Effective mass along ∇x from the ground state's density, in a centred rectangular lattice with plane group cm

In the infinite continuum, H = −∇² + (∇²√ρ)/√ρ has ground state √ρ, where

ρ = 1 − 0.6 C₁ − 0.4 C₂
C₁ = cos x cos y
C₂ = sin 2y

The coordinates are the phases of the reciprocal basis vectors, in which ∇² = ∂x² + 2∂y². For small k along ∇x the lowest band is φ|k|². Bound φ = m/m*, which is also a mean-field condensate's superfluid fraction at this density.

Bounds are rounded outwards (lower ones down, upper ones up). Percentages come from the printed numbers.

For periodic u, the state √ρ exp(iκ(x + u)) has energy κ²J, where J = ⟨ρ|∇(x + u)|²⟩ is a mean over the cell. The best u is exact to order κ², so φ = min J. Subdividing the cell proves 0.13 ≤ ρ ≤ 1.87, so φ ≥ 0.13. By Cauchy–Schwarz, any conserved current also gives a lower bound. A uniform one gives φ ≥ 1/⟨1/ρ⟩ ≥ 0.74, and straight streamlines (Leggett) the mean of each line's harmonic mean, φ ≥ 0.88. At fixed x, ρ averages to 1, so no u(x) improves on φ ≤ 1.

Any u has a residual r = ∇·ρ∇(x + u), and correcting it would lower J by exactly ⟨r (−∇·ρ∇)⁻¹ r⟩. Replacing ρ there by its extremes puts the minimum between J − R/0.13 and J − R/1.87, where R = ⟨r (−∇²)⁻¹ r⟩. These five waves are needed, with −∇²f = tf:

wave | t | mean square
f₁ = sin x cos y | 3 | 1/4
f₂ = sin x sin y | 3 | 1/4
f₃ = sin 2x | 4 | 1/2
f₄ = sin 2x cos 2y | 12 | 1/4
f₅ = sin x sin 3y | 19 | 1/4

∇x·∇C₁ = −f₁ and ∇x·∇C₂ = 0. So u = 0 has r = 0.6 f₁ and R = 0.6²×(1/4)/3 ≈ 0.03000, giving 0.769 ≤ φ ≤ 0.984, which gains nothing from below. Next vary u in f₁.

−∇·(C₁∇f₁) = (1/2) f₃ + (3/2) f₄
−∇·(C₂∇f₁) = −(1/2) f₂ + (7/2) f₅

With coefficient c₁, J = 1 − 0.3 c₁ + 0.75 c₁². Near its minimum, u = 0.2 f₁ has J ≈ 0.9700 and
r = −0.04 f₂ + 0.06 f₃ + 0.18 f₄ + 0.28 f₅.
Then R ≈ 0.00229 (45% from f₅, 29% from f₄, 20% from f₃ and the rest from f₂), so 0.952 ≤ φ ≤ 0.969. The best u has the symmetry of ∇x·∇ρ, and all such waves up to a cutoff give:

symmetrized waves in u | J ≤ | φ ≥ | φ ≤ | width/(1 − φ) | time
2 with t ≤ 3 | 0.970 | 0.953 | 0.969 | 49% | 9 ms
5 with t ≤ 11 | 0.970 | 0.955 | 0.969 | 42% | 0.8 ms
12 with t ≤ 24 | 0.9674 | 0.9657 | 0.9673 | 4.9% | 0.7 ms
29 with t ≤ 51 | 0.96709 | 0.96683 | 0.96707 | 0.73% | 5 ms
65 with t ≤ 123 | 0.967035 | 0.967008 | 0.967033 | 0.076% | 10 ms
144 with t ≤ 267 | 0.96702913 | 0.96702843 | 0.96702908 | 0.0020% | 2 ms

So 1.03409506 ≤ m*/m ≤ 1.03409577. Second order in ρ − 1 gives 1 − 0.03000, which is provably too high, by about 9.0% of 1 − φ. Along ∇y, φ lies in [0.8267, 0.8268], so that direction is heavier.

Changing the modulation gives:

ρ | second order | certified φ
1 − 0.3 C₁ − 0.2 C₂ | 0.9925 | [0.9923, 0.9924]
1 − 0.4 C₂ | 1 | 1
1 − 0.6 C₁ | 0.9700 | [0.9687, 0.9688]